Bounds on the spin states of a square of two-orbital ions with seven electrons

The cluster has eight orbitals and seven electrons, with model parameters in eV:
- ions A, B, C and D: orbitals a and b at ε = 0; U = 5, J = 0.8
Each atom has Σ εᵢnᵢ + U Σ nᵢ↑nᵢ↓, plus Kanamori's (U − 5J/2)nᵢnⱼ − 2J Sᵢ·Sⱼ + J(c†ᵢ↑c†ᵢ↓cⱼ↓cⱼ↑ + h.c.) for each pair of its orbitals. The hopping −t Σσ (c†ᵢσ cⱼσ + h.c.) has t = 0.8 for A(a)–B(a), B(a)–C(a), C(a)–D(a) and A(a)–D(a); t = 0.2 for A(b)–B(b), B(b)–C(b), C(b)–D(b) and A(b)–D(b).

E(S) is this finite model's lowest energy with total spin S, measured from 7.8 eV, the rounded minimum without hopping. Which spin is lowest, and how much of the Hilbert space does a proof need?

Bounds are rounded outwards (lower ones down, upper ones up, after a tiny safety margin that can shift even round values). Unless stated otherwise, differences and percentages come from the printed numbers.

Write n(s) for an atom with n electrons and spin s. The atomic multiplets used below are
- A, B, C and D: 1(1/2) at 0; 2(1) at 2.6; 2(0) at 4.2 and 5.8; 3(1/2) at 11

Sort the states of spin S into classes by the multiplet on each atom, merging classes that differ by a symmetry of the bond pattern. If a state's parts have lengths xₖ, then ⟨H⟩ ≥ Σ fₖxₖ² − 2Σ τₖₗxₖxₗ, where fₖ is class k's atomic energy and τₖₗ, for l < k, is the norm of the hopping between two classes. So this comparison matrix's lowest eigenvalue bounds E(S) from below. H also conserves the parity of the electron count in each of {A(a), B(a), C(a), D(a)} and {A(b), B(b), C(b), D(b)}, so each parity sector can have its own matrix, and E(S) is at least the least of their bounds. Numerically a lowest state lies in (odd, even) for S = 3/2 and 7/2. There the matrix has 32 classes for S = 3/2 and one class for S = 7/2, of which the table lists the main ones. Hopping within a class lowers f by the amount shown.

class | A B C D | f | τ to earlier rows, S = 3/2 | τ to earlier rows, S = 7/2 | x² at the bound, S = 3/2 | true weight
1 | 2(1) 2(1) 2(1) 1(1/2) | 0 | 1.29 within | 1.60 within | 0.346 | 0.893
2 | 2(1) 2(0) 2(1) 1(1/2) | 1.6 | – | no such state | 0.069 | 0.004
3 | 2(1) 2(1) 2(0) 1(1/2) | 1.6 | 0.922 to 1, 1.06 to 2, 0.500 within | no such state | 0.167 | 0.033
4 | 2(1) 2(0) 1(1/2) 2(0) | 3.2 | 1.30 to 2 | no such state | 0.017 | 0.0006
5 | 2(1) 2(0) 2(0) 1(1/2) | 3.2 | 0.714 to 3, 0.707 to 4, 0.800 within | no such state | 0.036 | 0.002
6 | 2(1) 2(0) 2(1) 1(1/2) | 3.2 | – | no such state | 0.015 | <10⁻⁵
7 | 2(1) 2(1) 2(0) 1(1/2) | 3.2 | 0.224 to 1, 0.412 to 3, 0.265 to 6, 0.400 within | no such state | 0.027 | 0.001
8 | 2(1) 2(0) 2(0) 1(1/2) | 2.6 + 4.2 + 5.8 − 7.8 = 4.8 | 0.693 to 3, 0.583 to 4 | no such state | 0.015 | 0.00002
9 | 2(1) 2(0) 1(1/2) 2(0) | 4.8 | 0.894 to 2, 0.412 to 5, 0.922 to 6, 0.400 to 8 | no such state | 0.012 | 0.00001
10 | 2(1) 2(0) 2(0) 1(1/2) | 2.6 + 5.8 + 4.2 − 7.8 = 4.8 | 0.714 to 7, 0.800 to 8, 0.500 to 9 | no such state | 0.012 | <10⁻⁵
11 | 3(1/2) 1(1/2) 2(1) 1(1/2) | 5.8 | 1.68 to 1, 1.09 to 2, 0.825 to 3, 0.866 to 5, 1.08 to 6, 0.600 to 7, 0.714 to 8, 0.714 to 10 | no such state | 0.093 | 0.036
12 | 3(1/2) 2(1) 1(1/2) 1(1/2) | 5.8 | 1.30 to 1, 0.825 to 2, 0.583 to 3, 0.707 to 5, 0.825 to 6, 0.583 to 7, 0.583 to 8, 0.583 to 10, 1.13 to 11, 0.800 within | no such state | 0.106 | 0.028
13 | 3(1/2) 1(1/2) 2(0) 1(1/2) | 7.4 | 1.15 to 3, 1.17 to 4, 0.825 to 5, 0.812 to 9, 0.812 to 10, 1.01 to 12 | no such state | 0.018 | 0.0001
14 | 3(1/2) 2(0) 1(1/2) 1(1/2) | 7.4 | 0.825 to 3, 0.825 to 4, 0.583 to 5, 0.583 to 9, 0.583 to 10, 0.825 to 11, 0.714 to 12, 0.707 to 13, 0.500 within | no such state | 0.020 | 0.0009
the rest | … | … | … | … | 0.047 | 0.001

With their entries unrounded, the whole matrices' lowest eigenvalues are at least −3.632 and −1.601. Next, keep all states below a cut in f. Alone they give an upper bound. Keeping their coupling to the rest, whose own block is replaced by floors from its comparison matrix, gives a lower bound. For S = 3/2 the cuts keep 40, 136, 664, 1024 and 1296 of 1344 states. The last row is a verified diagonalization, and the others took 58 s in all.

method | E(1/2) | E(3/2) | E(5/2) | E(7/2)
classes by charge alone | ≥ −2.801 | ≥ −2.773 | ≥ −2.569 | ≥ −1.601
classes by multiplet | ≥ −4.161 | ≥ −4.028 | ≥ −3.069 | ≥ −1.601
classes by multiplet and parity | ≥ −3.782 | ≥ −3.632 | ≥ −2.654 | ≥ −1.601
cut at 1 eV | [−3.782, −1.131] | [−3.632, −1.294] | [−2.450, −1.442] | [−1.601, −1.599]
cut at 3 eV | [−3.541, −1.243] | [−3.138, −1.376] | [−2.134, −1.489] | [−1.601, −1.599]
cut at 6 eV | [−1.813, −1.674] | [−1.784, −1.757] | [−1.723, −1.720] | [−1.601, −1.599]
cut at 10 eV | [−1.737, −1.726] | [−1.775, −1.772] | [−1.723, −1.722] | [−1.601, −1.599]
cut at 16 eV | [−1.734, −1.731] | [−1.775, −1.773] | [−1.723, −1.722] | [−1.601, −1.599]
all states | [−1.7335, −1.7334] | [−1.7744, −1.7743] | [−1.7227, −1.7226] | [−1.6001, −1.5999]

For S = 3/2 the multiplet bound in the sector shown misses the last row's upper end by 1.8577 eV, or 105% of |E(3/2)|, which measures the gain from hopping. Making the true state's couplings between classes all negative accounts for 1% of the unrounded slack; that part is interference around loops of classes. Finer classes needn't help: for S = 1/2, 3/2 and 5/2, splitting the charge classes by multiplet lowers the bound. The ground state is a quartet, and the doublet is 40.8 to 41.0 meV higher. Given its upper bound, the rows down to the cut at 10 eV already exclude the other spins shown. Comparing the bounds by multiplet and parity with each other would wrongly favour S = 1/2.

With every hopping scaled, the bound by multiplet and parity and a numerical eigenvector give these brackets.

factor | E(1/2) | E(3/2) | E(5/2) | E(7/2) | width/|E(3/2)|
0.25 | [−0.383, −0.316] | [−0.417, −0.350] | [−0.432, −0.378] | [−0.40001, −0.39999] | 19%
0.5 | [−1.050, −0.696] | [−1.093, −0.766] | [−1.020, −0.789] | [−0.80001, −0.79999] | 43%
1.5 | [−7.675, −3.049] | [−7.133, −2.985] | [−4.677, −2.829] | [−2.40001, −2.39999] | 139%
2 | [−11.931, −4.541] | [−10.945, −4.382] | [−6.880, −4.106] | [−3.20001, −3.19999] | 150%